Relaxation rate of a facilitated spin chain with additive rates

In equilibrium the sites of an infinite chain independently hold 0 or 1, with probabilities 1/5 and 4/5. Site i is redrawn at a rate equal to the number of the sets {i − 1, i + 1} and {i + 1, i + 2, i + 3} that hold only 1's. Bound the generator's gap Δ.

All bounds are rounded outwards (lower ones down, upper ones up). The percentage width comes from the printed bounds, as does the percentage after “at least”, which is rounded down.

Minus the generator is H = Σhᵢ, where hᵢ = g(1 − average over site i), and the rate g depends on the context, which is written with a dot for that site. A site with 111 on its right is always mobile, so that string can spread to free any site, and only constants are invariant.

On 2 free sites (in parentheses) between fixed ones, the nonzero blocks of H are
0(00,01,10,11)111: [[4,−4,0,0], [−1,5,0,−4], [0,0,8,−8], [0,−1,−2,3]]/5, characteristic polynomial x(25x³ − 100x² + 119x − 40), eigenvalues 0, 0.571, 1.34, 2.09
0(01,10,11)110 (and 2 more with this spectrum): [[4,0,−4], [0,4,−4], [−1,−1,2]]/5, eigenvalues 0, 4/5, 6/5
0(10,11)100 (and 5 more with this spectrum): [[4,−4], [−1,1]]/5, eigenvalues 0, 1
1(00,01,10,11)111: [[4,−4,0,0], [−1,9,0,−8], [0,0,8,−8], [0,−2,−2,4]]/5, characteristic polynomial x(25x³ − 125x² + 188x − 80), eigenvalues 0, 0.722, 1.76, 2.52
1(01,10,11)110: [[8,0,−8], [0,4,−4], [−2,−1,3]]/5, characteristic polynomial x(25x² − 75x + 48), eigenvalues 0, (15 − √33)/10, (15 + √33)/10

On 3 free sites, the slowest blocks of H are
0(000,001,010,011,100,101,110,111)111: [[4,−4,0,0,0,0,0,0], [−1,5,0,−4,0,0,0,0], [0,0,8,−8,0,0,0,0], [0,−1,−2,7,0,0,0,−4], [0,0,0,0,4,−4,0,0], [0,0,0,0,−1,9,0,−8], [0,0,0,0,0,0,8,−8], [0,0,0,−1,0,−2,−2,5]]/5, characteristic polynomial x(5x² − 15x + 8)(625x⁵ − 4375x⁴ + 11275x³ − 13245x² + 6968x − 1280), eigenvalues 0, 0.395, (15 − √65)/10, 0.813, 1.35, …
0(001,010,011,101,110,111)110: [[4,0,−4,0,0,0], [0,4,−4,0,0,0], [−1,−1,6,0,0,−4], [0,0,0,8,0,−8], [0,0,0,0,4,−4], [0,0,−1,−2,−1,4]]/5, characteristic polynomial x(5x − 4)(5x − 8)(25x³ − 90x² + 88x − 24), eigenvalues 0, 0.466, 4/5, 0.937, 8/5, …
1(000,001,010,011,100,101,110,111)111: [[4,−4,0,0,0,0,0,0], [−1,5,0,−4,0,0,0,0], [0,0,12,−8,0,0,−4,0], [0,−1,−2,11,0,0,0,−8], [0,0,0,0,4,−4,0,0], [0,0,0,0,−1,9,0,−8], [0,0,−1,0,0,0,9,−8], [0,0,0,−2,0,−2,−2,6]]/5, eigenvalues 0, 0.466, 0.710, 1.22, 1.67, …

Upper bounds. A test function Σₓe^(ikx)uₓ gives Δ ≤ f/S, its Dirichlet form over its variance, per site. Below, [w] is 1 where the string w occurs and 0 elsewhere. For u = [000000] at k = 0, f sums probability × rate × |change|² over one direction of each move that contributes: 00000(1→0)111 256/1953125 × 1/5 × 1. S is the Fourier sum of the covariances at all distances, and both come from unrounded values. The best few distinct bounds from each length of string, with k the best multiple of π/2 or π/3 for each u:
u | mean | covariance at distance 0, 1, … | k | S | f | Δ ≤
[0] | 1/5 | 4/25 | 0 | 4/25 | 576/3125 | 144/125
[00] | 1/25 | 24/625, 4/625 | 0 | 32/625 | 256/15625 | 8/25
[11] | 16/25 | 144/625, 64/625 | π | 16/625 | 256/15625 | 16/25
[000] | 1/125 | 124/15625, 24/15625, 4/15625 | 0 | 36/3125 | 256/78125 | 64/225
[100] | 4/125 | 484/15625, −16/15625, −16/15625 | π/2 | 516/15625 | 1024/78125 | 256/645
[0000] | 1/625 | 0.00160, 0.000317, 24/390625, 4/390625 | 0 | 928/390625 | 256/390625 | 8/29
[00000] | 1/3125 | 0.000320, 0.0000639, 0.0000127, 2.46×10⁻⁶, … | 0 | 0.000479 | 0.000131 | 0.274
[000000] | 1/15625 | 0.0000640, 0.0000128, 2.56×10⁻⁶, 5.08×10⁻⁷, … | 0 | 23424/244140625 | 256/9765625 | 50/183
Optimizing u on 2, 3, 7, 9 sites (2, 4, 64, 256 parameters, 0.3 s) gives Δ ≤ 0.318, 0.250, 0.166, 0.152 at k = 0.

Lower bounds. Let εₘ be the least nonzero level of m consecutive terms with the worst fixed boundary. Terms more than 3 apart commute, so their products are ≥ 0, and ‖h‖ ≤ 2. Squaring the block and adding its translates, as Knabe did, then gives Δ ≥ (mεₘ − 3² × 2)/(m − 3), which no length below makes positive. More flexibly, a semidefinite program makes Σᵢⱼhᵢhⱼ/(m − |i − j|) − γΣhᵢ/m + Y⊗1 − 1⊗Y ≥ 0 on the block, where Y acts on the excited states of m − 1 terms, within each class of strings that they connect. Over all translates Y cancels and only distant products are missing, so H² ≥ γH and Δ ≥ γ.
m | largest matrix | εₘ ≥ | that boundary | unknowns in Y | γ | seconds
4 | 16 | 0.2935 | 0…111 | 146 | fails (≈ −0.016) | 0.08
5 | 32 | 0.2363 | 0…111 | 655 | 0.0905 | 0.5
6 | 64 | 0.2040 | 0…111 | 2785 | 0.106 | 6
7 | 128 | 0.1844 | 0…111 | – | not run | 0.05
8 | 256 | 0.1712 | 0…111 | – | not run | 0.2

What mattered at m = 5. Each version of that inequality is limited by a worst block state (uncertified), whose products at distance 0, 1, … add up to about the best γ, in units of its energy. With Y = 0 it has 40, 31, 4, 14, 11% of its energy on successive terms, whereas Y forces equal shares.
version | % of its energy in the leading contexts | products by distance | γ
Y = 0 | 0·111: 75, 1·111: 24, 1·101: 1, the rest: <1 | 1.236, −0.374, −0.253, −1.040, 0.037 | none
no products beyond distance 3 | 0·111: 78, 1·111: 18, 1·110: 2, 1·101: 2, the rest: <1 | 1.1738, −0.6948, −0.1031, −0.3718 | 0.00417
full | 0·111: 85, 1·111: 11, 1·101: 2, 1·110: 2, the rest: <1 | 1.1137, −0.6170, −0.1499, −0.2902, 0.0339 | 0.0905

So 0.106 ≤ Δ ≤ 0.152, a width of 30% of the upper bound. The level ε₈ exceeds Δ by at least 12%.